Lower bounds from spin-reflection positivity for a 10-site piece of the square lattice in the Hubbard model

The sites, with one orbital each, lie on a square grid:

     1   2   3
 4   5       6   7
     8   9  10

The 10 nearest-neighbour bonds are 1–2–3, 4–5, 6–7, 8–9–10, 1–5, 3–6, 5–8 and 6–10. The Hamiltonian is H = −t Σ hᵢⱼ + U Σ nᵢ↑nᵢ↓, where hᵢⱼ = Σσ (c†ᵢσ cⱼσ + h.c.) hops along a bond. Here t = 1 and U = 8, so energies are in units of t.

E(M) is the lowest energy of this finite lattice model with 10 electrons and Sᶻ = M, that is, with total spin at least M. We certify these energies and the spin gap.

Bounds are rounded outwards (lower ones down, upper ones up), unless marked ≈. Differences and percentages come from the printed numbers.

Sites 1, 3, 4, 7, 8 and 10 form one sublattice, against four in the other, and we start from half the difference, M = 1. Exchange particles and holes for the down spins, with a sign on one sublattice. A state becomes a 210×210 matrix W, indexed by the occupations a of six up electrons and b of six down holes. H acts as L(W) = TW + WT + D∘W, where T is the spinless hopping, ∘ multiplies entries, and D(a, b) = 48 − 8a·b. The cross term is minus a Gram matrix.

Replacing a Hermitian W by |W| can't raise that term and changes no other, so some lowest state has W₀ ⪰ 0 (Lieb). If W ≻ 0 and L(W) ⪰ eW, then E(1) tr(W₀W) = tr(W₀L(W)) ≥ e tr(W₀W). This matrix form of Barta's bound needs only 210×210 factorizations for 44,100 amplitudes. The one-electron levels are ±2.136, ±1.732, ±1.414, ±0.662 and 0 (twice). W = 1 has L(W) = 2T, so the lowest six give e ≈ 2×(−5.944) = −11.888. The best determinant found gives −2.45313 and a converged Lanczos vector −3.16910. Errors below are measured from the latter, as shares of the correlation energy between the two, 0.71597.

The matrix exp(−βT) is a projected spin-density-wave state, and multiplying its entries by exp(−gD), a Gutzwiller factor, keeps it positive. With tr W² = 1 and δ = 10⁻⁷ added to the diagonal, the largest e and the Rayleigh quotient bracket E(1) (a dash is below −100):

β | g = 0 | g = 0.05 | g = 0.1 | g = 0.2 | g = 0.3
0.1 | [−7.8, −1.6] | [−9.0, −1.2] | [−9.9, −0.8] | [−11.0, −0.4] | [−11.5, −0.1]
0.2 | [−4.7, −2.48] | [−6.6, −2.0] | [−8.1, −1.5] | [−10.1, −0.7] | [−11.1, −0.3]
0.3 | [−11.5, −2.52] | [−4.7, −2.53] | [−6.6, −2.0] | [−9.2, −1.1] | [−10.6, −0.5]
0.5 | [−46, −1.2] | [−10.3, −2.60] | [−4.4, −2.67] | [−7.8, −1.6] | [−9.9, −0.8]
1 | [–, 2.6] | [−33, −0.9] | [−8.7, −2.60] | [−5.8, −2.45] | [−8.6, −1.3]
2 | [–, 5.6] | [−49, 1.2] | [−19, −1.5] | [−8.2, −2.64] | [−8.3, −1.6]

The best lower bound here, at β = 0.5 and g = 0.1, errs by 172%, and the best upper bound, at the same point, by 70%. Lanczos vectors grown from W = 1 needn't be positive, so δ is tuned for their lower bounds.

steps | least eigenvalue of W | δ | E(1) ≥ | error | E(1) ≤ | error
4 | 0.005 | 0.03 | −4.84 | 233% | −2.648 | 73%
8 | −0.01 | 0.03 | −5.15 | 277% | −3.007 | 23%
12 | −0.002 | 0.03 | −5.97 | 391% | −3.113 | 7.8%
16 | 3×10⁻⁴ | 0.01 | −6.11 | 411% | −3.153 | 2.2%
24 | 6×10⁻⁴ | 0.001 | −3.67 | 70% | −3.16883 | 0.038%
32 | 2×10⁻⁴ | 10⁻⁴ | −3.257 | 12% | −3.16909 | 0.0014%

After 112 Lanczos steps, W's eigenvalues begin 0.632, 0.239, 0.235, 0.224 and 0.214. With δ = 10⁻⁹ it proves −3.16911 ≤ E(1) ≤ −3.16910, in 0.1 s. Other sectors go the same way.

M | size of W | free electrons | E(M) ≥ | E(M) ≤ | E(M) − E(M − 1)
0 | 252 | −11.888 | −3.1692 | −3.1691 | –
1 | 210 | −11.888 | −3.1692 | −3.1691 | [−0.0001, 0.0001]
2 | 120 | −10.564 | −2.7288 | −2.7287 | [0.4403, 0.4405]
3 | 45 | −7.736 | −2.0575 | −2.0574 | [0.6712, 0.6714]
4 | 10 | −4.272 | −1.0581 | −1.0580 | [0.9993, 0.9995]
5 | 1 | 0.000 | 0.0000 | 0.0000 | [1.0580, 1.0581]

So E(1) belongs to a triplet, no state lies more than 0.0001 below it, and the lowest state of higher spin is 0.4403 to 0.4405 above it, against 1.324 for free electrons.